Weighted cluster bounds for the t–J model on a chain with four-rings, 10-rings and six sites per cell at n = 1/4

Spin-½ electrons move on an infinite one-dimensional lattice with sites A, B, C, D, E and F in each cell, and the operators c are projected so that no site is doubly occupied. Each cell's bonds, with the far end's cell offset in brackets, are of three types:
  α: A–D, A–F, B–D, B–F, D–E, E–F
  β: C–F(1), D–C(1)
  γ: F–D(1)
Coordination numbers are 2 for A, B, C and E, and 5 for D and F.

  H = Σ_bonds [−t T_ij + J(S_i·S_j − (1/4) n_i n_j)],

with T_ij = Σ_σ (c†_iσ c_jσ + h.c.), n_i = n_i↑ + n_i↓ and S_i the spin at i. Here t = 1 and J = 1. There are n = 1/4 electrons per site, or 3/2 per cell, and e is the ground-state energy per site. How well do clusters of 2 to 10 sites bound e from below?

Bounds are rounded outwards (lower ones down, upper ones up), and levels are rounded down unless marked “about”. Gaps and percentages come from the printed numbers.

Single bonds. Sharing each site's terms equally among its bonds writes H − μ Σ n_i, with μ = −3.2, as a sum of two-site operators h.
  α, 6 per cell (1 = A, 2 = D): h = −T_12 + S_1·S_2 − 0.25 n_1 n_2 + 1.6 n_1 + 0.64 n_2. With N = 0 to 2 electrons the lowest levels are 0, 1.12 − 0.04√769 ≥ 0.0107 and 1.24.
  β, 2 per cell (1 = C, 2 = F): the same h as α.
  γ, 1 per cell (1 = F, 2 = D): h = −T_12 + S_1·S_2 − 0.25 n_1 n_2 + 0.64(n_1 + n_2). The levels are 0, −0.36 and 0.28.
A cell has ⟨Σ n_i⟩ = 1.5, so e ≥ [6 × (0) + 2 × (0) − 0.36 − 3.2 × 1.5]/6 = −0.8600.

Upper bounds come from trial states. Uncorrelated sites, filled at random, have energy −3/128. A Fermi sea with one fixed spin direction on each site (a net spin of 0.12 per site) gives e ≤ −0.5677. Matrix-product states of bond dimension 16, 40 and 100 give e ≤ −0.6534, −0.6627 and −0.6650. A gap is the distance from a lower bound to −0.6650, relative to the energy −3/128 + 0.6650 ≈ 0.6416 gained over the uncorrelated sites.

Anderson's clusters. Averaging a ground state over the lattice's symmetries keeps its energy and gives equivalent terms equal means. The equivalent sites are A ~ B ~ E and D ~ F. So if a cluster operator h has the same total coefficient, for each type of term, as one cell of H − μ Σ n_i, then 6e − 1.5μ = ⟨h⟩, which is at least the lowest level λ of h over all sectors of particle number and Sᶻ. Each bound has its own best μ, and a cluster's means refer to a mixture of the lowest states of h with the right density. Several clusters (I, II, …) may share h, and then their λ add. In equal sharing, each of them counts once for every symmetric copy that it has per cell. The table gives the lower bound on e when each total is shared equally, and when the shares are optimized. Sites are named by position, so B1 is site B of cell 1.
row | sites | shape | bonds | largest sector | equal weights | optimized | gap | seconds
(a) | A0 D0 C1; A0 F0 D1 | path; path | 1α 1β; 1α 1γ | 6 | −0.9144 | −0.8418 | 28% | 0.1
(b) | C0 A1 F1 D2 | star | 1α 1β 1γ | 12 | −0.9991 | −0.8186 | 24% | <0.1
(c) | A0 D0 F0 C1 D1 | path | 2α 1β 1γ | 30 | −0.8255 | −0.7810 | 18% | 0.1
(d) | C0 A1 D1 F1 D2 | tree | 2α 1β 1γ | 30 | −0.8283 | −0.7755 | 17% | 0.1
(e) | A0 B0 D0 F0 C1 D1 | 4-ring, two dangling sites | 4α 1β 1γ | 90 | −0.8167 | −0.7742 | 17% | 0.1
(f) | C0 A1 B1 D1 F1 D2 | 4-ring, two dangling sites | 4α 1β 1γ | 90 | −0.8169 | −0.7668 | 16% | 0.1
(g) | A0 B0 D0 E0 F0 C1 D1 | three 4-rings, two dangling sites | 6α 1β 1γ | 210 | −0.8141 | −0.7719 | 17% | 0.2
(h) | C0 A1 B1 D1 E1 F1 D2 | three 4-rings, two dangling sites | 6α 1β 1γ | 210 | −0.8134 | −0.7629 | 15% | 0.2
(i) | A0 B0 D0 E0 F0 A1 C1 D1 | three 4-rings, three dangling sites | 7α 1β 1γ | 560 | −0.8051 | −0.7667 | 16% | 0.5
(j) | D0 C1 A2 B2 D2 E2 F2 D3 | three 4-rings, three dangling sites | 6α 2β 1γ | 560 | −0.8029 | −0.7443 | 12% | 0.6
(k) | A0 B0 C0 D0 E0 F0 A1 D1 F1 | three 4-rings, four dangling sites | 8α 1β 1γ | 1680 | −0.7869 | −0.7595 | 15% | 1
(l) | C0 F0 A1 B1 D1 E1 F1 C2 D2 | three 4-rings, four dangling sites | 6α 2β 2γ | 1680 | −0.8178 | −0.7335 | 11% | 0.9
(m) | A0 B0 C0 D0 E0 F0 A1 B1 D1 F1 | four 4-rings, one dangling site | 10α 1β 1γ | 4200 | −0.7762 | −0.7519 | 14% | 3
(n) | C0 F0 A1 B1 D1 E1 F1 C2 D2 F3 | three 4-rings, five dangling sites | 6α 3β 2γ | 4200 | −0.8158 | −0.7194 | 8.5% | 7
With equal weights (b), (l) and (n) each lose to some smaller cluster. Optimized, (d) with 5 sites beats every equal-weight row. At equal size, optimized (n) beats (m) despite having fewer bonds.

Number the sites as listed, from 1. Row (a) has bonds α 12, β 23 in I and α 12, γ 23 in II. Its optimized weights, at μ = −3.08, round to
  h on I = −2.97 T_12 − 2 T_23 + 3 S_1·S_2 + 2 S_2·S_3 − 0.75 n_1 n_2 − 0.5 n_2 n_3 + 4.79 n_1 + 3.08 n_3 + 3.14 n_2.
  h on II = −3.03 T_12 − T_23 + 3 S_1·S_2 + S_2·S_3 − 0.75 n_1 n_2 − 0.25 n_2 n_3 + 4.45 n_1 + 2.45 n_2 + 0.57 n_3.
With 0, 1, 2, … electrons the lowest levels are about 0.000, −0.0001, 2.16, 7.19 on I; 0.00, −0.431, 0.06, 4.15 on II. The proved minima give e ≥ [−0.0002 − 0.4306 − 3.08 × 1.5]/6 = −0.8418.

Row (e) has bonds α 13 14 23 24, β 35, γ 46. Its optimized weights, at μ = −2.7, round to
  h = −3.25(T_13 + T_23)/2 − 2.75(T_14 + T_24)/2 − 2 T_35 − T_46 + 3.59(S_1·S_3 + S_2·S_3)/2 + 2.41(S_1·S_4 + S_2·S_4)/2 + 2 S_3·S_5 + S_4·S_6 − 1.54(n_1 n_3 + n_2 n_3)/2 + 0.04(n_1 n_4 + n_2 n_4)/2 − 0.5 n_3 n_5 − 0.25 n_4 n_6 + 8.1(n_1 + n_2)/2 + 2.7 n_5 + 2.81 n_3 + 1.84 n_4 + 0.75 n_6.
The levels are about 0.00, −0.595, −0.595, 0.39, 2.58, 6.47, 10.26. The proved minimum gives e ≥ [−0.5952 − 2.7 × 1.5]/6 = −0.7742.

Row (f) has bonds α 24 25 34 35, β 15, γ 56. Its optimized weights, at μ = −2.59, round to
  h = −2.41(T_24 + T_34)/2 − 3.59(T_25 + T_35)/2 − 2 T_15 − T_56 + 2.9(S_2·S_4 + S_3·S_4)/2 + 3.1(S_2·S_5 + S_3·S_5)/2 + 2 S_1·S_5 + S_5·S_6 − 0.61(n_2 n_4 + n_3 n_4)/2 − 0.89(n_2 n_5 + n_3 n_5)/2 − 0.5 n_1 n_5 − 0.25 n_5 n_6 + 7.77(n_2 + n_3)/2 + 2.59 n_1 + 1.22 n_4 + 3.28 n_5 + 0.68 n_6.
The levels are about 0.00, −0.719, −0.715, 0.20, 2.46, 5.69, 9.60. The proved minimum gives e ≥ [−0.7188 − 2.59 × 1.5]/6 = −0.7673. A separate certificate, not shown, has less rounded coefficients, and its own minimum over all particle numbers gives −0.7668.

Row (l) has bonds α 35 37 45 47 56 67, β 17 58, γ 25 79. In its certificate, at μ = −1.94, h is the sum over rows of the coefficient times the average of the operators.
operators | equal share | mean at equal shares (uncertified) | optimized coefficient, rounded
n_i on D and F, total 3.88:
  n_2, n_9 | 1/2 | 0.05 | 0.16
  n_5, n_7 | 1/2 | 0.51 | 3.72
The terms that leave no choice add −6(T_35 + T_37 + T_45 + T_47 + T_56 + T_67)/6 − 2(T_17 + T_58)/2 − (T_25 + T_79)/2 + 6(S_3·S_5 + S_3·S_7 + S_4·S_5 + S_4·S_7 + S_5·S_6 + S_6·S_7)/6 − 1.5(n_3 n_5 + n_3 n_7 + n_4 n_5 + n_4 n_7 + n_5 n_6 + n_6 n_7)/6 + 2(S_1·S_7 + S_5·S_8)/2 − 0.5(n_1 n_7 + n_5 n_8)/2 + (S_2·S_5 + S_7·S_9)/2 − 0.25(n_2 n_5 + n_7 n_9)/2 + 5.82(n_3 + n_4 + n_6)/3 + 1.94(n_1 + n_8)/2.
The levels are about 0.00, −0.96, −1.492, −1.490, −1.32, −0.60, 0.48, 2.46, 4.35, 6.23. The proved minimum gives e ≥ [−1.4916 − 1.94 × 1.5]/6 = −0.7336. A separate certificate with less rounded coefficients gives −0.7335. Equal weights let ⟨n_5⟩ exceed ⟨n_2⟩ by 0.46, and the optimum brings both to about 0.39.

Reweighting (l) gains 0.0843, or 55% of its gap at equal weights.

The gap 0.0685 of (l) splits among the terms of H by the difference of their uncertified means:
term | coefficient per site | mean in the bound | in the best trial state | part of the gap
T_ij on α bonds | −1 | 0.4470 | 0.4449 | 0.0021
T_ij on β bonds | −1/3 | 0.4428 | 0.2877 | 0.0517
T_ij on γ bonds | −1/6 | 0.4905 | 0.4219 | 0.0114
S_i·S_j on α bonds | 1 | −0.0281 | −0.0258 | 0.0023
S_i·S_j on β bonds | 1/3 | −0.0141 | −0.0042 | 0.0033
Four smaller terms, not listed, make up −0.0023.

Result: −0.7194 ≤ e ≤ −0.6650, a gap of 8.5%. The lower bound comes from row (n), by a separate certificate that is not shown. The best mean-field energy found, −0.5677, is too high by 0.0973 to 0.1517.